Two-mode Rabi model with a Stark term: lowest level of a sector

A doublet (σz = ±1, σ₊ = σ₋† = |↑⟩⟨↓|) couples to untruncated oscillators a and b. In units of a's quantum,
H = a†a + b†b + 2.5σz + 0.5σz a†a + 0.6(ab + a†b†)(σ₊ + σ₋).
Enclose the lowest energy E among the states that H connects to |0,0,↑⟩ (no quanta in a, none in b).

Bounds, which may include a small safety margin, are rounded outwards (lower ones down, upper ones up). Gaps, misses and percentage errors come from the printed numbers.

abσ₋ annihilates |0,0,↑⟩, and a†b†σ₋ and a†b†σ₊ alternately generate |0,0,↑⟩, |1,1,↓⟩, |2,2,↑⟩, |3,3,↓⟩, |4,4,↑⟩, …. In this chain d(n) = ⟨n|H|n⟩ and β(n) = ⟨n−1|H|n⟩², counting sites from 0.
|2j,2j,↑⟩: d(2j) = 2j + 2j + 2.5 + 0.5(2j) = 5j + 2.5, β(2j) = 0.36(2j)².
|2j+1,2j+1,↓⟩: d(2j+1) = (2j+1) + (2j+1) − 2.5 − 0.5(2j+1) = 3j − 1, β(2j+1) = 0.36(2j+1)².
Thus d = 2.5, −1, 7.5, 2, 12.5, 5, 17.5, 8, … and β = 0, 0.36, 1.44, 3.24, 5.76, 9, 12.96, 17.64, ….

For any weight q > 0, a link can lower the energy by at most qψ(n)² + (β/q)ψ(n−1)², by a completed square. So H ≥ diag R, with R(n) = d(n) − q(n) − β(n+1)/q(n+1) and q(0) = 0. The weights q(2j) = 1.6(2j) and q(2j+1) = 0.4(2j+1) give
R(2j) = 5j + 2.5 − 1.6(2j) − 0.9(2j+1) = 1.6,
R(2j+1) = 3j − 1 − 0.4(2j+1) − 0.225(2j+2) = 1.75j − 1.85.
So R = 1.6, −1.85, 1.6, −0.1, 1.6, … and E ≥ R(1) = −1.85.

Now keep sites 0 to 5 exact. For the tail, q(2j) = 2(2j) and q(2j+1) = 0.8(2j+1) give
R(2j) = 5j + 2.5 − 2(2j) − 0.45(2j+1) = 0.1j + 2.05,
R(2j+1) = 3j − 1 − 0.8(2j+1) − 0.18(2j+2) = 1.04j − 2.16.
Beyond site 5, R(n) ≥ R(7) = 0.96 ≥ x = −1.284, so there the pivots of H − x, eliminated inwards by p(n) = d(n) − x − β(n+1)/p(n+1), are at least q(n). From q(6) = 12, rounding down:
p(5): 6.284 − 12.96/12 → 5.204
p(4): 13.784 − 9/5.204 → 12.0545
p(3): 3.284 − 5.76/12.0545 → 2.8061
p(2): 8.784 − 3.24/2.8061 → 7.6293
p(1): 0.284 − 1.44/7.6293 → 0.0952
p(0): 3.784 − 0.36/0.0952 → 0.0024
All are positive, so E ≥ −1.284. The state ψ = (16, −100, 16, −10, 2, −1) has Σψ² = 10617 and Σdψ² = 640 − 10000 + 1920 + 200 + 50 + 5 = −7185, and the links subtract 2(1600√0.36 + 1600√1.44 + 160√3.24 + 20√5.76 + 2√9) ≥ 6444, so ⟨H⟩ ≤ (−7185 − 6444)/10617 ≤ −1.2836.

The coupling lowers the level by S = d(1) − E ≈ 0.284. Each row is a separate certificate, whose pivots keep more digits than the worked ones.
last site kept | lower (pivots) | upper (chain cut there) | gap/S | time
1 | −1.46 | −1.09 | 1.3 | 2 ms
2 | −1.289 | −1.260 | 0.10 | 2 ms
4 | −1.28410 | −1.28332 | 0.0027 | 2 ms
5 | −1.28389 | −1.28377 | 4.2e-4 | 3 ms
7 | −1.2838526 | −1.2838508 | 6.3e-6 | 3 ms
9 | −1.283852102 | −1.283852072 | 1.1e-7 | 4 ms

The bound −1.85 misses by 199% of S, of which 32% is ⟨R⟩ − R(1) and 68% the dropped squares. Uncertified, ⟨a†a⟩ ≈ 1.02, ⟨b†b⟩ ≈ 1.02 and ⟨σz⟩ ≈ −0.905.

Second-order perturbation theory about site 1 gives −1 − 0.36/3.5 − 1.44/8.5 ≈ −1.2723, which is too high by 4.1% of S. Without the even links (rotating-wave approximation) the lowest level is in the pair |0,0,↑⟩, |1,1,↓⟩, at 0.75 − √(1.75² + 0.36) ≈ −1.1000, which is too high by 65% of S.

With the couplings scaled by λ, new round weights, and the miss and S taken from each row's upper bound:
λ | bound from the least R | E | its miss/S
0.25 | −1.0550 | [−1.0171, −1.0170] | 224%
0.5 | −1.2100 | [−1.0687, −1.0686] | 206%
1.5 | −2.975 | [−1.718, −1.717] | 175%